Ising model on the honeycomb lattice, with J₁, J₃, J₄, J₅ and h

The infinite honeycomb lattice consists of the integer points (x, y) with x − y not divisible by 3, with metric R² = x² + xy + y². Each site has a spin σ = ±1, and H = Σ J σᵢσⱼ − Σ h σᵢ, counting each pair once, with couplings labelled by symmetry class.

class | R² | example | pairs per site
1 | 1 | (1,0) to (0,1) | 3/2
3 | 4 | (−1,0) to (1,0) | 3/2
4 | 7 | (−2,0) to (0,1) | 3
5 | 9 | (−2,0) to (1,0) | 3

Bound the ground-state energy per site, E₀, for (J₁, J₃, J₄, J₅, h) = (12, −1, 2, 5, 48), (3, 1, 1, 1, 20), (4, 1, 3, 4, 43) and (6, 3, 1, 1, 29).

With spatial averages M = ⟨σ⟩ and C = ⟨σᵢσⱼ⟩, the energy per site is E = (3/2)J₁C₁ + (3/2)J₃C₃ + 3J₄C₄ + 3J₅C₅ − hM. An inequality that holds in every state of a small cluster can be averaged over all the cluster's symmetry images. That makes it a linear constraint on these moments in any configuration, periodic or not. Below, a, b, c, … are the values on a cluster's sites, in order, and brackets give the classes of their pairs. Each step adds a constraint that the last optimum violates, and minimizes E again. The steps were picked from a wider search, with the final certificate known.

For (12, −1, 2, 5, 48), E = −48M + 18C₁ − (3/2)C₃ + 6C₄ + 15C₅. Term by term, E ≥ −177/2 at the moments (M, C₁, C₃, C₄, C₅) = (1, −1, 1, −1, −1).
On the pair a (1,0), b (0,1) [in class 1], L₁ = ⟨(1−a)(1−b)⟩ = 1 − 2M + C₁ ≥ 0. It was −2 at the last optimum; now linear programming gives E ≥ −105/2 at (1, 1, 1, −1, −1).
On (−2,0), (1,0) [in class 5], L₂ = ⟨(1−a)(1−b)⟩ = 1 − 2M + C₅ ≥ 0. It was −2; now E ≥ −81/2 at (0, −1, 1, −1, −1).
On the equilateral triangle a (0,1), b (3,1), c (0,4) [all pairs in class 5], ⟨(a+b+c)²⟩ = 3 + 6C₅ ≥ 1, as the sum is odd, so L₃ = 1 + 3C₅ ≥ 0. It was −2; now E ≥ −69/2 at (1/3, −1/3, 1, −1, −1/3).
On (−2,0), (0,1) [in class 4], L₄ = ⟨(1−a)(1−b)⟩ = 1 − 2M + C₄ ≥ 0. It was −2/3; now E ≥ −61/2 at (1/3, −1/3, 1, −1/3, −1/3).
On a (1,0), b (0,1), c (2,1), d (3,1), e (0,2) [ab, be, cd in class 1; ac, ae, ce in a further class 2, with R² = 3; bc in 3; ad, de in 4; bd in 5], ⟨(2a+3b−c+2d+2e−3)²⟩ = 31 − 48M + 20C₁ − 6C₃ + 16C₄ + 12C₅ ≥ 1, so L₅ = 15 − 24M + 10C₁ − 3C₃ + 8C₄ + 6C₅ ≥ 0. It was −4; now E ≥ −57/2 at (1/3, −1/3, −1/3, −1/3, −1/3).
On a (0,1), b (3,1), c (0,2), d (0,4) [ac in 1; cd in 3; bc in 4; ab, ad, bd in 5], ⟨(a+b+c+d−1)²⟩ = 5 − 8M + 2C₁ + 2C₃ + 2C₄ + 6C₅ ≥ 1, so L₆ = 2 − 4M + C₁ + C₃ + C₄ + 3C₅ ≥ 0. It was −4/3; now E ≥ −611/22 at (1/3, −1/3, 7/11, 1/33, −1/3).
On the sites of L₅, ⟨(2a+3b−c+d+2e−2)²⟩ = 23 − 28M + 22C₁ − 6C₃ + 8C₄ + 6C₅ ≥ 1, so L₇ = 11 − 14M + 11C₁ − 3C₃ + 4C₄ + 3C₅ ≥ 0. It was −4/33; now E ≥ −4041/146 at (25/73, −23/73, 45/73, 1/73, −23/73).
On a (1,0), b (0,1), c (2,1), d (3,1), e (0,2), add these lines, whose means follow the arrows:
  −2(a + b + d + e) → −8M
  3(ab + be) → 6C₁
  −2bc → −2C₃
  2(ad + de) → 4C₄
  2bd → 2C₅
  2ae − (ac + ce) → 0, in class 2
Over 2⁵ states the least sum is −6, so L₈ = 3 − 4M + 3C₁ − C₃ + 2C₄ + C₅ ≥ 0. It was −16/73; now E ≥ −163/6 at (1/3, −1/3, 5/9, 1/9, −1/3).
The certificate is E + 163/6 = (19/2)L₁ + (15/2)L₂ + (2/3)L₃ + L₆ + (5/2)L₈, in which no term is negative. From above, a search of periodic cells suggests σ = −1 only at (0,−1), (5,0), (0,1), (2,1), (1,3), (1,5), with periods (3,3), (−3,6) (18-site 3×3 cell). Per cell 18 of 27, 6 of 27, 24 of 54 and 36 of 54 pairs are antiparallel, which matches the optimum, so E₀ = −163/6.
Relative to the ordering energy (a uniformly random configuration’s energy minus this one’s), 163/6, the gap went 226%, 93%, 49%, 27%, 12%, 4.9%, 2.2%, 1.9%, 0, and dropping one constraint reopens it to 36% (L₁), 12% (L₂), 0.89% (L₃), 4.9% (L₆) or 1.9% (L₈). For general couplings the multipliers are (3J₁ + J₃ − 8J₄)/2 on L₁, (h − 3J₁ − 3J₃)/2 on L₂, (3J₁ − 2J₃ − 8J₄ + 6J₅ − h)/6 on L₃, J₃ + J₄ on L₆ and (2J₄ − J₃)/2 on L₈. Varying J₄ alone, the proof holds for 1 ≤ J₄ ≤ 5/2.

For (3, 1, 1, 1, 20), E = −20M + (9/2)C₁ + (3/2)C₃ + 3C₄ + 3C₅. With L₁ to L₈, E ≥ −34/3 at (2/3, 1/3, −1, 1/3, 1/3).
On (−1,0), (1,0) [in class 3], L₉ = ⟨(1−a)(1−b)⟩ = 1 − 2M + C₃ ≥ 0. It was −4/3; now E ≥ −10 at (1/2, 0, 0, 0, 0).
On a (0,−1), b (1,−1), c (3,−1), d (1,0), e (2,0), f (0,1), g (0,2), add:
  d − 3(b + e + f) − 4(a + c + g) → −20M
  ab + ce + fg → 3C₁
  af + bc + eg → 3C₃
  ae + bg + cf → 3C₄
  2(ac + ag + cg) → 6C₅
  be + bf + ef − (ad + cd + dg) → 0, in class 2
Over 2⁷ states the least sum is −9, so L₁₀ = 9 − 20M + 3C₁ + 3C₃ + 3C₄ + 6C₅ ≥ 0. It was −1; now E ≥ −48/5 at (3/5, 1/5, 1/5, 1/5, 1/5).
The certificate is E + 48/5 = (33/10)L₁ + (3/5)L₂ + (9/5)L₄ + (3/10)L₉ + (2/5)L₁₀. Take σ = −1 only where x − y ≡ 1, 8 mod 15 (10-site cell). Per cell 6 of 15, 6 of 15, 12 of 30 and 12 of 30 pairs are antiparallel, which matches the optimum, so E₀ = −48/5.
Relative to the ordering energy, 48/5, the gap went 18%, 4.2%, 0, and dropping one constraint reopens it to 34% (L₁), 4.2% (L₂), 26% (L₄), 4.2% (L₉) or 4.2% (L₁₀). For general couplings the multipliers are (6J₁ − 9J₃ − 18J₄ − 18J₅ + 3h)/10 on L₁, (3h − 9J₁ − 9J₃ − 18J₄ − 3J₅)/5 on L₂, (12J₄ + 3h − 9J₁ − 9J₃ − 18J₅)/10 on L₄, (6J₃ + 3h − 9J₁ − 18J₄ − 18J₅)/10 on L₉ and (3J₁ + 3J₃ + 6J₄ + 6J₅ − h)/10 on L₁₀. Varying h alone, the proof holds for 19 ≤ h ≤ 24. Above 24 the structure is beaten by σ = +1 everywhere, with moments (1, 1, 1, 1, 1).

For (4, 1, 3, 4, 43), E = −43M + 6C₁ + (3/2)C₃ + 9C₄ + 12C₅. With L₁ to L₁₀, E ≥ −303/14 at (3/7, −1/7, 3/7, −1/7, −1/7).
On a (0,−1), b (1,−1), c (−1,0), d (1,0), e (2,0), f (−2,2), g (0,2), k (1,2), add:
  −d − 2e − 4k − 5c − 6(a + b + f + g) → −36M
  2(ab + ac + gk) + bd → 7C₁
  2fg − cd → C₃
  2(ae + af + bg + cg) + df → 9C₄
  2(ag + bf + bk + ce + fk) → 10C₅
  bc + cf − 2ek → 0, in class 2
Over 2⁸ states the least sum is −17, so L₁₁ = 17 − 36M + 7C₁ + C₃ + 9C₄ + 10C₅ ≥ 0. It was −12/7; now E ≥ −453/22 at (6/11, 1/11, 3/11, 1/11, 1/11).
On a (2,−2), b (0,−1), c (3,−1), d (−1,0), e (1,0), f (2,0), g (−1,1), k (0,1), l (0,2), add:
  e − 2a − 3c − 4(d + f + g + k) − 5(b + l) → −30M
  bd + cf + dg + gk + kl → 5C₁
  bk + fl → 2C₃
  ad + ak + bf + dl + fg → 5C₄
  2(bc + bl + cl) + ag + df → 8C₅
  bg + dk + fk + gl − (ac + be + ce + el) → 0, in class 2
Over 2⁹ states the least sum is −14, so L₁₂ = 14 − 30M + 5C₁ + 2C₃ + 5C₄ + 8C₅ ≥ 0. It was −2/11; now E ≥ −41/2 at (7/13, 1/13, 5/13, 1/13, 1/13).
The certificate is E + 41/2 = 3L₂ + 2L₄ + (1/2)L₁₁ + (1/2)L₁₂. Take σ = −1 only at (2,−3), (0,−1), (4,0), (8,0), (−6,1), (0,1), (2,1), (3,2), (−2,3), (3,4), (1,6), (1,8), with periods (5,5), (−5,10) (50-site 5×5 cell). Per cell 36 of 75, 12 of 75, 72 of 150 and 72 of 150 pairs are antiparallel, and the moments are (13/25, 1/25, 17/25, 1/25, 1/25), so −41/2 ≤ E₀ ≤ −1013/50. The gap, (1/2)·(12/25) = 6/25, comes from L₁₂ = 12/25. The search did not close it.
Relative to the ordering energy, 1013/50, the gap went 6.8%, 1.6%, 1.2%, and dropping one constraint widens it to 9.4% (L₂), 9.8% (L₄), 4.5% (L₁₁) or 1.6% (L₁₂). The simpler choice of σ = −1 only where x − y ≡ 1, 8 mod 15 (10-site cell) has moments (3/5, 1/5, 1/5, 1/5, 1/5), so the certificate's nonzero term is L₁₁ = 4/5, and it lies (1/2)·(4/5) = 2/5 above the lower bound.

For (6, 3, 1, 1, 29), E = −29M + 9C₁ + (9/2)C₃ + 3C₄ + 3C₅. With L₁ to L₁₂, E ≥ −151/10 at (1/5, −3/5, −3/5, −3/5, 1/5).
On a (0,−2), b (−2,0), c (1,0), d (0,1) [cd in 1; ab in 3; ac, bd in 4; ad, bc in 5], ⟨(a+b+c+d−1)²⟩ = 5 − 8M + 2C₁ + 2C₃ + 4C₄ + 4C₅ ≥ 1, so L₁₃ = 2 − 4M + C₁ + C₃ + 2C₄ + 2C₅ ≥ 0. It was −4/5; now E ≥ −201/14 at (3/7, −1/7, −1/7, −1/7, 1/7).
On a cluster of 13 sites, optimized weights (not listed), checked on all 2¹³ states, give L₁₄ = 58 − 124M + 22C₁ + 29C₃ + 35C₄ + 40C₅ ≥ 0. It was −12/7; now E ≥ −57/4 at (3/8, −1/4, −1/4, −1/4, 1/4).
The certificate is E + 57/4 = (59/8)L₁ + (5/16)L₄ + (39/16)L₉ + (1/4)L₁₃ + (1/16)L₁₄. Take σ = −1 only where x − y ≡ 2, 5 mod 9 (6-site cell). Per cell 6 of 9, 6 of 9, 12 of 18 and 6 of 18 pairs are antiparallel, and the moments are (1/3, −1/3, −1/3, −1/3, 1/3), so −57/4 ≤ E₀ ≤ −85/6. The gap, (1/16)·(4/3) = 1/12, comes from L₁₄ = 4/3. The search did not close it.
Relative to the ordering energy, 85/6, the gap went 6.6%, 1.3%, 0.59%, and dropping one constraint widens it to 34% (L₁), 2.4% (L₄), 22% (L₉), 1.3% (L₁₃) or 1.3% (L₁₄). The simpler choice of σ = −1 only where x − y ≡ 2 mod 3 (2-site cell) has moments (0, −1, −1, −1, 1), so the certificate's nonzero term is L₁₄ = 12, and it lies (1/16)·12 = 3/4 above the lower bound.

The searches whose results were kept took 2 s.